Casimir bounds for spins 1/2 and 2 on a polyhedron of 20 triangles and 3 quadrilaterals

Sites 1…5, 7, 9, 11…15 have spin s = 1/2; sites 6, 8, 10 have spin s = 2. H = Σ J Sᵢ·Sⱼ over 36 bonds:
J = 3 on 4–5, 4–9, 5–9, 7–11, 7–15, 11–15
J = 1 on the path 5–6–…–15, 1–2, 1–3, 1–5, 1–9, 2–3, 2–4, 2–5, 3–4, 3–9, 4–6, 4–10, 5–8, 6–11, 7–12, 7–13, 8–15, 10–15, 11–14, 12–14, 13–15
Bound E₀, the lowest of its 512,000 energies, by splitting H into solvable pieces.

Bounds, including those in the coupled state's steps, are rounded outwards (lower ones down, upper ones up). Gaps, the slack and its shares come from the printed numbers.

If H is a sum of pieces, E₀ is at least the sum of their lowest eigenvalues. S(A) sums the spins on the sites A, so S(A)² = Σ s(s+1) + 2Σ Sᵢ·Sⱼ. Two such spins of sizes a and b, coupled to c (written a ⊗ b → c), have S(A)·S(B) = [c(c+1) − a(a+1) − b(b+1)]/2. Images are under the 12 symmetries generated by (2 3)(5 9)(6 10)(7 15)(12 14), (1 3)(4 5)(7 11)(8 10)(13 14) and (1 14)(2 12)(3 13)(4 7)(5 11)(8 10)(9 15).

Minimizing each bond, E₀ ≥ −18×(1/2)×(1/2 + 1) − 6×3×(1/2)×(1/2 + 1) − 12×(1/2)×(2 + 1) = −45. That would need S₄·S(2,3,5,6,9,10) = −4×0.75 − 2×1.5 = −6, below its minimum −3.5.

A star is a site with some of its neighbours. A linear program shares the couplings among stars:
  0.5 S₄·S(2,3,5,6,9,10) ≥ −0.5×(1/2)×(6 + 1) = −1.75 [6 images]
  0.5 S₄·S(2,5,6,9) ≥ −0.5×(1/2)×(7/2 + 1) = −1.125 [12 images]
  0.5 S₁·S(2,3) ≥ −0.5×(1/2)×(1 + 1) = −0.5; likewise S₂·S(1,3), S₃·S(1,2), S₁₂·S(13,14), S₁₃·S(12,14) and S₁₄·S(12,13)
Pairs in several pieces get their full J: 2×0.5 = 1 on 1–2, 1–5, 4–6; 6×0.5 = 3 on 4–5 (and pairs equivalent by symmetry). So E₀ ≥ −6×1.75 − 12×1.125 − 6×0.5 = −27. No weights do better: ⟨Sᵢ·Sⱼ⟩ = −0.5 on 1–2, 4–5; −0.25 on 1–5; −1 on 4–6 (and images) obeys all such inequalities at this energy. But it makes S(1,2,3)² = 2.25 + 2×(−3×0.5) = −0.75, below its minimum 0.75.

Adding triangles:
  S₄·S(2,3,5,6,9,10) ≥ −(1/2)×(6 + 1) = −3.5 [6 images]
  0.5 S(1,2,3)² ≥ 0.5×(1/2)×(3/2) = 0.375; likewise S(12,13,14)²
  0.5 S(4,5,9)² ≥ 0.5×(1/2)×(3/2) = 0.375; likewise S(7,11,15)²
Pairs in several pieces get their full J: 3×1 = 3 on 4–5 (and pairs equivalent by symmetry). Subtract the squares' s(s+1) terms, 6×0.75 = 4.5. So E₀ ≥ −6×3.5 + 2×0.375 + 2×0.375 − 4.5 = −24. Bicliques such as S(1,4)·S(2,3,5,9) gain nothing.

S(A)², S(B)² and S(A)·S(B) commute, so mixed pieces are solvable too, bonded or not:
  (50/227) S₄·S(2,3,5,6,9,10) + (5/454) S(2,3,5,6,9,10)² is least at 1/2 ⊗ 5 → 9/2: (50/227)×(−3) + (5/454)×30 = −75/227 [6 images]
  −(5/227) S(1,2)·S(4,6) + (15/908) S(1,2)² + (1/227) S(4,6)² is least at 1 ⊗ 5/2 → 7/2: −(5/227)×(5/2) + (15/908)×2 + (1/227)×(35/4) = 15/908 [12 images]
  (166/227) S(1,8)·S(5,9) + (581/454) S(5,9)² is least at 5/2 ⊗ 1 → 3/2: (166/227)×(−7/2) + (581/454)×2 = 0 [6 images]
  −(5/227) S(4,6)·S(8,9) + (2/227) S(4,6)² + (2/227) S(8,9)² is least at 5/2 ⊗ 5/2 → 5: −(5/227)×(25/4) + (2/227)×(35/4) + (2/227)×(35/4) = 15/908 [6 images]
  (98/227) S(1,2,3)² ≥ (98/227)×(1/2)×(3/2) = 147/454; likewise S(12,13,14)²
  (11/454) S(1,2,5)² ≥ (11/454)×(1/2)×(3/2) = 33/1816; likewise S(1,3,9)², S(2,3,4)², S(7,12,13)², S(11,12,14)² and S(13,14,15)²
Pairs in several pieces get their full J: 196/227 + 11/227 + 2×15/454 + 5/227 = 1 on 1–2; 2×5/227 − 2×5/227 = 0 on 1–4, 1–8, 4–8, 6–8; 166/227 + 50/227 + 11/227 + 5/227 − 5/227 = 1 on 1–5; 5/227 − 5/227 = 0 on 1–6; 581/227 + 2×50/227 + 5/227 − 5/227 = 3 on 4–5; 166/227 + 50/227 + 5/227 + 4/227 + 2/227 = 1 on 4–6 (and pairs equivalent by symmetry). Subtract the squares' s(s+1) terms, (4359/227)×(3/4) + (66/227)×6 = 14661/908. So E₀ ≥ −6×75/227 + 12×15/908 + 6×15/908 + 2×147/454 + 6×33/1816 − 14661/908 = −3876/227.

Any state's mean energy bounds E₀ from above. A collinear state with 2, 3, 6, 8, 10, 12, 13 down frustrates 1–5, 1–9, 2–3, 4–5, 4–9, 5–9, 7–11, 7–15, 11–14, 11–15, 12–13, 14–15 and gives −12×1 − 12×0.25 + 6×0.25 + 6×0.75 = −9. In a coupled state Sᵢ acts as gᵢS(A) (projection theorem), with g = 1 at first. Joining A to B adds the energy K times the product S(A)·S(B), where K = Σ J gᵢgⱼ over the bonds between them:
  Align S(12,14) to 1: g = 1/2, inner bonds 1×0.25 = 0.25.
  S₈ with S₁₅, 2 ⊗ 1/2 → 3/2: product (3.75 − 6 − 0.75)/2 = −1.5, K = 1, energy −1.5; g scales by (6 − 1.5)/3.75 = 6/5 and −1/5.
  S₁ with S(8,15), 1/2 ⊗ 3/2 → 2: product (6 − 0.75 − 3.75)/2 = 0.75, K = 0, energy 0; g scales by (0.75 + 0.75)/6 = 1/4 and 3/4.
  S₂ with S₃, 1/2 ⊗ 1/2 → 0: product (0 − 0.75 − 0.75)/2 = −0.75, K = 1, energy −0.75.
  S(1,8,15) with S₉, 2 ⊗ 1/2 → 3/2: product (3.75 − 6 − 0.75)/2 = −1.5, K = 1×(1/4) + 1×(9/10) = 1.15, energy −1.725; g scales by (6 − 1.5)/3.75 = 6/5 and −1/5.
  S₄ with S₁₀, 1/2 ⊗ 2 → 3/2: product (3.75 − 0.75 − 6)/2 = −1.5, K = 1, energy −1.5; g scales by (0.75 − 1.5)/3.75 = −1/5 and 6/5.
  S(12,14) with S₁₃, 1 ⊗ 1/2 → 1/2: product (0.75 − 2 − 0.75)/2 = −1, K = 2×1×(1/2) = 1, energy −1; g scales by (2 − 1)/0.75 = 4/3 and −1/3.
  S(4,10) with S(12,13,14), 3/2 ⊗ 1/2 → 2: product (6 − 3.75 − 0.75)/2 = 0.75, K = 0, energy 0; g scales by (3.75 + 0.75)/6 = 3/4 and 1/4.
  S(1,8,9,15) with S₆, 3/2 ⊗ 2 → 7/2: product (15.75 − 3.75 − 6)/2 = 3, K = 0, energy 0; g scales by (3.75 + 3)/15.75 = 3/7 and 4/7.
  S(1,6,8,9,15) with S₇, 7/2 ⊗ 1/2 → 3: product (12 − 15.75 − 0.75)/2 = −2.25, K = 1×(4/7) + 1×(81/175) + 3×(−27/350) = 281/350, energy < −1.8064; g scales by (15.75 − 2.25)/12 = 9/8 and −1/8.
  S(4,10,12,13,14) with S₁₁, 2 ⊗ 1/2 → 3/2: product (3.75 − 6 − 0.75)/2 = −1.5, K = 1×(9/10) + 2×1×(1/6) = 37/30, energy −1.85; g scales by (6 − 1.5)/3.75 = 6/5 and −1/5.
  S(1,6,7,8,9,15) with S₅, 3 ⊗ 1/2 → 5/2: product (8.75 − 12 − 0.75)/2 = −2, K = 1×(81/560) + 1×(9/14) + 1×(729/1400) + 3×(−27/280) = 2853/2800, energy < −2.0378; g scales by (12 − 2)/8.75 = 8/7 and −1/7.
  S(1,5…9,15) with S(4,10…14), 5/2 ⊗ 3/2 → 4: product (20 − 8.75 − 3.75)/2 = 3.75, K < −0.24764, energy < −0.9286.
So E₀ ≤ 0.25 − 2×1.5 − 0.75 − 1.725 − 1 − 1.8064 − 1.85 − 2.0378 − 0.9286 < −12.847, with S = 4 carried by S(1,4…15).

method | certified E₀ | relative gap to −14.563
36 bonds | ≥ −45.000 | 209%
+ 441 stars | ≥ −27.000 | 85%
+ 22 triangles | ≥ −24.000 | 65%
+ 81 bicliques | ≥ −24.000 | 65%
38 pieces as above | ≥ −17.075 | 17%
best mixed pieces found on pairs, ≤ 6 connected sites, stars or bicliques (0.3 s) | ≥ −17.040 | 17%
SDP, ⟨O†O⟩ ≥ 0 for O linear in the spins (15 moments, <0.1 s) | ≥ −26.228 | 80%
SDP, O quadratic (431 moments, 0.7 s) | ≥ −15.446 | 6.1%
collinear | ≤ −9.000 | 38%
coupled | ≤ −12.847 | 12%
matrix-product state (80 multiplets kept, S = 4, 4 s) | ≤ −14.563 | 0

Uncertified ⟨Sᵢ·Sⱼ⟩, averaged over images, in the matrix-product state (coupled state in brackets): −0.24 (−0.25) on 1–2, −0.14 (−0.10) on 1–5, 0.001 (0.12) on 4–5, −0.95 (−1.02) on 4–6. The last split's slack, −14.563 + 17.075 = 2.512, divides among its pieces by how far their means in that state (from unrounded correlations) exceed their minima:
piece | mean | minimum | share with images
(166/227) S(1,8)·S(5,9) + (581/454) S(5,9)² | 0.321 | 0 | 77%
(50/227) S₄·S(2,3,5,6,9,10) + (5/454) S(2,3,5,6,9,10)² | −0.295 | −75/227 | 8%
−(5/227) S(4,6)·S(8,9) + (2/227) S(4,6)² + (2/227) S(8,9)² | 0.038 | 15/908 | 5%
−(5/227) S(1,2)·S(4,6) + (15/908) S(1,2)² + (1/227) S(4,6)² | 0.027 | 15/908 | 5%
(11/454) S(1,2,5)² | 0.029 | 33/1816 | 3%
(98/227) S(1,2,3)² | 0.347 | 147/454 | 2%